Five spin-polarized electrons on Haldane's sphere at 2l = 13 with V₁ and V₃ repulsion

N = 5 spin-polarized electrons share the 14 orbitals of one Landau level on a sphere, a finite shell with l = 13/2. That is one flux quantum above the value 2l = 3 N − 3 of Laughlin's ν = 1/3 state. With n_m the number of pairs of angular momentum 2l − m (m odd), and Haldane's pseudopotentials V_m as coefficients,
H = n₁ + n₃.
Bound the ground-state energy E.

Bounds are rounded outwards (lower ones down, upper ones up), and the certificate's constant down. Gaps come from the printed numbers.

The 7 numbers n_m ≥ 0 sum to 10. Spread evenly over the pair states they give 5.055, the mean energy of all 2,002 states. The occupations 11000000011100 of the L_z orbitals give E ≤ 3.383. An unrestricted determinant (60 ms) gives E ≤ 3.332. The best vector in 102 occupation states (10 ms) gives E ≤ 2.411. Gaps to the best upper bound are given as shares of the 2.644 gained below that mean.

Minimizing ⟨H⟩ over mean n_m, under conditions that every state obeys, bounds E from below. The rank-k density multipole has the square G_k = 5 + 2 Σ R_k(m) n_m ≥ 0, where the 6j symbol in R_k(m) = 14(−1)^m{13/2 13/2 13−m; 13/2 13/2 k} makes it a polynomial in x = (13 − m)(14 − m)/97.5 − 1: R₁ = x, R₂ = (195 x² + 2 x − 65)/128.
With G₁ alone, the minimum 0.133 has n₁ ≈ 0.134 and n₅ ≈ 9.87, where R₁ ≈ 0.600, −0.262 and G₁ = 0. Dually, with rounded multipliers, every V_m ≥ 0.3035 + 1.1607 R₁, and Σ R_k n_m ≥ −2.5, so E ≥ 10·0.3035 − 2.5·1.1607 ≥ 0.133.
With G₁ and G₂ alone, the minimum 0.855 has n₁ ≈ 0.856, n₅ ≈ 8.30 and n₁₃ ≈ 0.842, where R₂ ≈ 0.050, −0.408, 1.000 and G₁ = G₂ = 0. Dually, again with rounded multipliers, every V_m ≥ 0.4315 + 0.9077 R₁ + 0.4762 R₂, so E ≥ 10·0.4315 − 2.5·1.3839 ≥ 0.855.
With G₁, …, G₅ alone, the minimum 0.960 has n₁ ≈ 0.961, n₅ ≈ 7.71, n₉ ≈ 1.32 and n₁₁ ≈ 0.0117, where R₅ ≈ −0.400, −0.350, 0.441, −0.212 and G₁ = G₂ = G₅ = 0.
With G₁, …, G₁₀ alone, the minimum 0.992 has n₁ ≈ 0.993, n₅ ≈ 7.39, n₇ ≈ 0.540, n₉ ≈ 1.08 and n₁₁ ≈ 0.000566, where R₉ ≈ −0.011, −0.306, 0.354, −0.387, 0.500 and G₁ = G₂ = G₅ = G₉ = 0.
Each row gives the bound, and the multipole that its minimum violates most, both from unrounded n_m.
conditions | E ≥ | gap | worst multipole | time
G_k, k ≤ 1 | 0.133 | 86% | G₂ = −3.0 | <1 ms
G_k, k ≤ 2 | 0.855 | 59% | G₅ = −3.2 | <1 ms
G_k, k ≤ 3 | 0.855 | 59% | G₅ = −3.2 | <1 ms
G_k, k ≤ 4 | 0.855 | 59% | G₅ = −3.2 | <1 ms
G_k, k ≤ 5 | 0.960 | 55% | G₉ = −0.75 | <1 ms
G_k, k ≤ 6 | 0.960 | 55% | G₉ = −0.75 | <1 ms
G_k, k ≤ 8 | 0.960 | 55% | G₉ = −0.75 | <1 ms
G_k, k ≤ 10 | 0.992 | 54% | all ≥ 0 | <1 ms

A rounded certificate for the full linear program subtracts
0.456 G₁ + 0.215 G₂ + 0.081 G₅ + 0.043 G₉
from H, leaving the constant −3.97500 and pair energies ≥ 0.49487. So E ≥ 10·0.49487 − 3.97500 ≥ 0.973. The best trial state's excess of 1.438 over that sits, by unrounded values, in G₂ (43%), n₃ (28%), G₅ (11%), G₁ (10%) and G₉ (7%), with the other 1% in smaller terms. The unrounded certificate, which isn't printed, proves the stronger 0.992.

For cubic O, O†O + OO† has no three-body part, so it constrains the n_m too. Its positivity for O = a†a†a† (T1: 15 blocks up to 2×2, 20 ms) gives 1.000 (gap 53%). Adding O = a†a†a (T2: 19 blocks up to 7×7, 40 ms) gives 1.838 (gap 22%). In all, 1.838 ≤ E ≤ 2.411, with the lower bound from the run with T2, whose own certificate isn't printed.

The mean n_m at each optimum, and the structure factor from all the unrounded n_m (uncertified):
m | x | spread evenly | linear program | + T1, T2 | best trial
1 | 0.60 | 2.75 | 0.99 | 1.84 | 1.70
3 | 0.13 | 2.31 | 0 | 0.002 | 0.71
5 | −0.26 | 1.87 | 7.39 | 4.76 | 4.47
7 | −0.57 | 1.43 | 0.54 | 1.62 | 1.21
9 | −0.79 | 0.99 | 1.08 | 1.67 | 1.38
11 | −0.94 | 0.55 | 0.0006 | 0.11 | 0.52
13 | −1.00 | 0.11 | 0 | 0.00 | 0.002
G_k/5 for k = 1, …, 12, linear program: 0, 0, 1.94, 1.16, 0, 0.57, 1.94, 1.36, 0, 0.08, 0.46, 0.62.
+ T1, T2: 0.00, 0.58, 1.60, 0.59, 0.34, 0.62, 1.46, 1.22, 0.40, 0.47, 0.50, 0.44.
Best trial: 0.06, 0.57, 1.35, 0.84, 0.40, 0.61, 1.40, 1.04, 0.45, 0.39, 0.62, 0.55.

With the same H and other fluxes:
2l | E ≥ | E ≤
11 | 3.034 | 3.682
12 | 2.452 | 2.952
13 | 1.838 | 2.411
14 | 1.241 | 2.099
The cusp E(12) + E(14) − 2E(13) lies between −1.129 and 1.375, which leaves its sign open.